Certifying the spin gap of an acyclic C₁₀H₁₂ hydrocarbon in the Pariser–Parr–Pople model

The molecule is C₁₀H₁₂, with the SMILES C=CC=CC(C=C)=CC=C. Its 10 carbons, numbered in that order, have one π orbital each, and the nine bonds are 1–2–…–7, 8–9–10 and 5–8. The Hamiltonian is H = −Σ tᵢⱼhᵢⱼ + U Σ nᵢ↑nᵢ↓ + Σ Vᵢⱼ(nᵢ − 1)(nⱼ − 1), where hᵢⱼ = Σσ (c†ᵢσ cⱼσ + h.c.) hops along a bond. The hopping tᵢⱼ is 2.2 eV on 2–3, 4–5, 5–6 and 8–9, and 2.6 eV on the other bonds, with U = 8 eV. The geometry is idealized as flat, with bonds of 1.4 Å and 120° angles; 1–2–3–4, 2–3–4–5, 3–4–5–6, 8–5–6–7, 4–5–8–9 and 5–8–9–10 are trans. The last sum has each pair of atoms once. At r Å apart, Vᵢⱼ is the screened form U/(2√(1 + 0.6117r²)) rounded to 0.01 eV, which at the shortest distances gives 2.70 eV at 1.40 Å, 1.87 eV at 2.42 Å and 1.66 eV at 2.80 Å.

For 10 π electrons in this finite lattice model, E(S) is the lowest energy with total spin S. Which spin lies lowest, and by how much?

Bounds are rounded outwards (lower ones down, upper ones up). Gaps and percentages come from the rounded numbers.

The Hückel levels are ±4.90466, ±3.77415, ±3.09358, ±2.07010 and ±1.00227 eV, so 10 free electrons close a shell below a gap of 2.00454 eV. Atom by atom, the frontier orbitals are (0.37, 0.14, −0.37, −0.26, 0.32, −0.12, −0.32, 0.45, −0.17, −0.44) at −1.00227 eV and (0.37, −0.14, −0.37, 0.26, 0.32, 0.12, −0.32, −0.45, −0.17, 0.44) at 1.00227 eV. Atoms 1, 3, 5, 7 and 9 form one sublattice, against five in the other, so Ovchinnikov's rule suggests S = 0. The table has the first four of the six possible spins.

S | multiplets | free electrons | E(S) ≤ (Lanczos vector)
0 | 19,404 | −29.69 | −18.785
1 | 29,700 | −27.68 | −17.245
2 | 12,375 | −23.54 | −14.507
3 | 1,925 | −17.36 | −10.625

The trial states suggest Δ = E(1) − E(0) ≈ 1.540 eV, but a positive lower bound on Δ needs a lower bound on E(1) above −18.785 eV. We minimize ⟨H⟩ over moments for which ⟨A†B⟩ is a positive semidefinite matrix, and verify the dual solution in interval arithmetic. The sector enters as ⟨A†Z⟩ = 0 for Z = Σnᵢ − 10 and the total Sᶻ − S and S⁺, which annihilate a multiplet's top state. Moments are averaged over particle–hole conjugation. Rung 0 draws A and B from 1, cᵢσ, nᵢ, nᵢ↑nᵢ↓, cᵢ↑cᵢ↓ and the spins Sᵢ, and each later rung adds a family, all together with adjoints, spin-rotated images and i ↔ j.

rung | added | moments | seconds | E(0) ≥ | E(1) ≥ | Δ ≥ | Δ ≤
0 | – | 215 and 380 | 0.2 | −29.690 | −27.685 | −8.900 | 12.445
1 | nᵢ↓cᵢ↑ on the 10 atoms | 280 and 515 | 0.3 | −20.496 | −19.276 | −0.491 | 3.251
2 | c†ᵢσ cⱼσ′ and cᵢσ cⱼσ′ on the 9 bonds | 541 and 1154 | 1.5 | −19.561 | −18.072 | 0.713 | 2.316
3 | Sᶻᵢcⱼ↑ + S⁻ᵢcⱼ↓ on the 9 bonds | 739 and 1550 | 3.0 | −19.112 | −17.766 | 1.019 | 1.867
4 | nᵢcⱼ↑ on the 9 bonds | 1045 and 2171 | 8.6 | −19.046 | −17.661 | 1.124 | 1.801
5 | c†ⱼ↓cᵢ↑cᵢ↓ on the 9 bonds | 1459 and 3008 | 18 | −18.965 | −17.567 | 1.218 | 1.720

Rung 2 is the first to prove Δ > 0, and the last bracket is 33% as wide as the expected gap. For the other spins, rung 1 without the condition on S⁺ gives E(S) ≥ −16.366 eV for all S ≥ 2. So the ground state is a singlet, as the sublattice count suggested, and these bounds put every other spin at least 1.218 eV higher. The differences of each rung's two lower bounds, 1.220, 1.489, 1.346, 1.385 and 1.398 eV from rung 1 on, are only estimates. At rung 4, a rotation-invariant mixture with only ⟨S²⟩ ≥ 2 has 1045 moments and gives E(1) ≥ −18.903 eV, a loss of 1.242 eV. Keeping Sᶻ = 1 but dropping the condition on S⁺ gives −17.662 eV, a loss of 0.001 eV.

Some uncertified moments at rung 5, beside the trial states', are:

moment | S = 0, optimum | S = 0, trial | S = 1, optimum | S = 1, trial
⟨Sᶻ₁⟩ | 0.000 | 0.000 | 0.167 | 0.157
⟨Sᶻ₂⟩ | 0.000 | 0.000 | −0.005 | −0.035
⟨Sᶻ₃⟩ | 0.000 | 0.000 | 0.152 | 0.183
⟨Sᶻ₄⟩ | 0.000 | 0.000 | 0.059 | 0.030
⟨Sᶻ₅⟩ | 0.000 | 0.000 | 0.092 | 0.118
⟨Sᶻ₆⟩ | 0.000 | 0.000 | 0.0004 | −0.020
⟨Sᶻ₇⟩ | 0.000 | 0.000 | 0.125 | 0.123
⟨Sᶻ₈⟩ | 0.000 | 0.000 | 0.213 | 0.241
⟨h₁₂⟩ | 1.629 | 1.669 | 1.400 | 1.495
⟨h₂₃⟩ | 0.750 | 0.692 | 0.965 | 0.904
⟨h₃₄⟩ | 1.527 | 1.575 | 1.155 | 1.153
⟨h₄₅⟩ | 0.765 | 0.694 | 1.066 | 1.093
⟨h₅₆⟩ | 0.687 | 0.652 | 0.868 | 0.836
⟨h₅₈⟩ | 1.422 | 1.478 | 0.889 | 0.787
⟨h₆₇⟩ | 1.659 | 1.681 | 1.475 | 1.530
⟨h₈₉⟩ | 0.788 | 0.721 | 1.068 | 1.080
electrons per orbital at −2.07010 | 1.869 | 1.872 | 1.759 | 1.807
electrons per orbital at −1.00227 | 1.757 | 1.806 | 1.132 | 1.101
electrons per orbital at 1.00227 | 0.243 | 0.194 | 0.868 | 0.900
electrons per orbital at 2.07010 | 0.131 | 0.128 | 0.241 | 0.193